Seven spin-½ electrons on Haldane's sphere at 2l = 7 with Coulomb repulsion, total spin 1/2

N = 7 spin-½ electrons share the 8 orbitals of one Landau level on a sphere, a finite shell with l = 7/2. That is one flux quantum above the value 2l = N − 1 of the ferromagnetic ν = 1 state. With n_m the number of pairs of angular momentum 2l − m (spin triplets for odd m, singlets otherwise), and Haldane's pseudopotentials V_m as coefficients,
H = 1.0012 n₀ + 0.5178 n₁ + 0.4028 n₂ + 0.3491 n₃ + 0.3187 n₄ + 0.3005 n₅ + 0.29 n₆ + 0.2851 n₇.
These are the rounded values for 1/r (in units of e²/εℓ) in the n = 0 Landau level, with r the chord in magnetic lengths ℓ and radius √(7/2). There is no neutralizing background. Bound the lowest energy E with total spin S = 1/2.

Bounds are rounded outwards (lower ones down, upper ones up), and the certificate's constant down. Gaps come from the printed numbers, and the shares of the excess are rounded to sum to 100%.

The 8 numbers n_m ≥ 0 sum to 21, of which S(S + 1)/2 + 3N(N − 2)/8 = 27/2 are triplets. Spread evenly over the pair states they give 10.320, the mean energy of all 2,352 states with S = S_z = 1/2. The best S = 1/2 vector in 313 occupation states (30 ms) gives E ≤ 8.605. Gaps to the upper bound are given as shares of the 1.715 gained below that mean.

Minimizing ⟨H⟩ over mean n_m, under conditions that every state obeys, bounds E from below. The rank-k density multipole has the square G_k = 7 + 2 Σ R_k(m) n_m ≥ 0, where the 6j symbol in R_k(m) = 8(−1)^m{7/2 7/2 7−m; 7/2 7/2 k} makes it a polynomial in x = (7 − m)(8 − m)/31.5 − 1: R₁ = x, R₂ = (63 x² + 2 x − 21)/40. The spin density gives G′_k = 21 + 2 (Σ_triplet − 3 Σ_singlet) R_k n_m ≥ 0.
With G₁ alone, the minimum 8.165 has n₁ = 225/88, n₂ = 7.5 and n₃ = 963/88, where R₁ ≈ 0.333, −0.048, −0.365 and G₁ = 0.
With G₁ and G₂ alone, the minimum 8.495 has n₁ ≈ 5.92, n₂ = 7.5, n₃ = 171/44 and n₇ = 207/56, where R₂ ≈ −0.333, −0.524, −0.333, 1.000 and G₁ = G₂ = 0.
With G₁, …, G₃ alone, the minimum 8.524 has n₁ ≈ 6.43, n₂ = 7.5, n₃ ≈ 1.11, n₅ ≈ 5.65 and n₇ ≈ 0.308, where R₃ ≈ −0.515, −0.013, 0.437, −0.048, −1.000 and G₁ = G₂ = G₃ = 0.
Each row gives the bound, and the multipole that its minimum violates most (relative to its constant term), both from unrounded n_m.
conditions | E ≥ | gap | worst multipole | time
G_k, k ≤ 1 | 8.165 | 26% | G₂ = −9.9 | <1 ms
G_k, k ≤ 2 | 8.495 | 6.4% | G₃ = −3.3 | <1 ms
G_k, k ≤ 3 | 8.524 | 4.7% | G′₄ = −6.3 | 1 ms
all G_k, G′_k | 8.527 | 4.5% | all ≥ 0 | 3 ms
Onsager's choice, subtracting the potential's own multipole expansion, gives 8.331 (gap 16%).

A rounded certificate for the full linear program subtracts
0.1357 G₁ + 0.0518 G₂ + 0.0107 G₃ + 0.0005 G′₄ + 0.0015 (triplets − 27/2)
from H, leaving the constant −1.37765 and pair energies ≥ 0.47160. So E ≥ 21·0.47160 − 1.37765 ≥ 8.525. The best trial state's excess of 0.080 over that sits, by unrounded values, in G₂ (52%), G₃ (21%), G′₄ (8%), G₁ (8%) and n₆ (7%), with the other 4% in smaller terms. The unrounded certificate, which isn't printed, proves the stronger 8.527.

For cubic O, O†O + OO† has no three-body part, so it constrains the n_m too. Its positivity for O = a†a†a† (T1: 16 blocks up to 3×3, 30 ms) gives 8.575 (gap 1.7%). Adding O = a†a†a (T2: 21 blocks up to 8×8, 70 ms) gives 8.590 (gap 0.87%). In all, 8.590 ≤ E ≤ 8.605, with the lower bound from the run with T2, whose own certificate isn't printed.

The mean n_m at each optimum, and the structure factor from all the unrounded n_m (uncertified):
m | x | spread evenly | linear program | + T1, T2 | best trial
0 | 0.78 | 3.13 | 0 | 0.00 | 0.003
1 | 0.33 | 6.27 | 6.60 | 8.13 | 8.28
2 | −0.05 | 2.29 | 6.77 | 2.87 | 2.69
3 | −0.37 | 4.34 | 1.89 | 3.82 | 3.76
4 | −0.62 | 1.46 | 0.73 | 3.06 | 3.10
5 | −0.81 | 2.41 | 4.07 | 1.29 | 1.28
6 | −0.94 | 0.63 | 0 | 1.57 | 1.71
7 | −1.00 | 0.48 | 0.94 | 0.26 | 0.18
G_k/7 for k = 1, …, 7, linear program: 0, 0, 0, 1.08, 1.57, 1.00, 0.22.
+ T1, T2: 0.00, 0.09, 0.25, 0.45, 0.61, 0.93, 1.22.
Best trial: 0.01, 0.11, 0.23, 0.39, 0.61, 0.90, 1.28.

The same conditions, spin by spin:
S | E ≥ | E ≤
1/2 | 8.590 | 8.605
3/2 | 8.585 | 8.627
5/2 | 8.582 | 8.668
7/2 | 8.612 | 8.746
The ground state must have S = 1/2, 3/2 or 5/2. A Zeeman term −B S_z forces S = 7/2 when B > 0.164, and can't when 0 ≤ B < 0.002.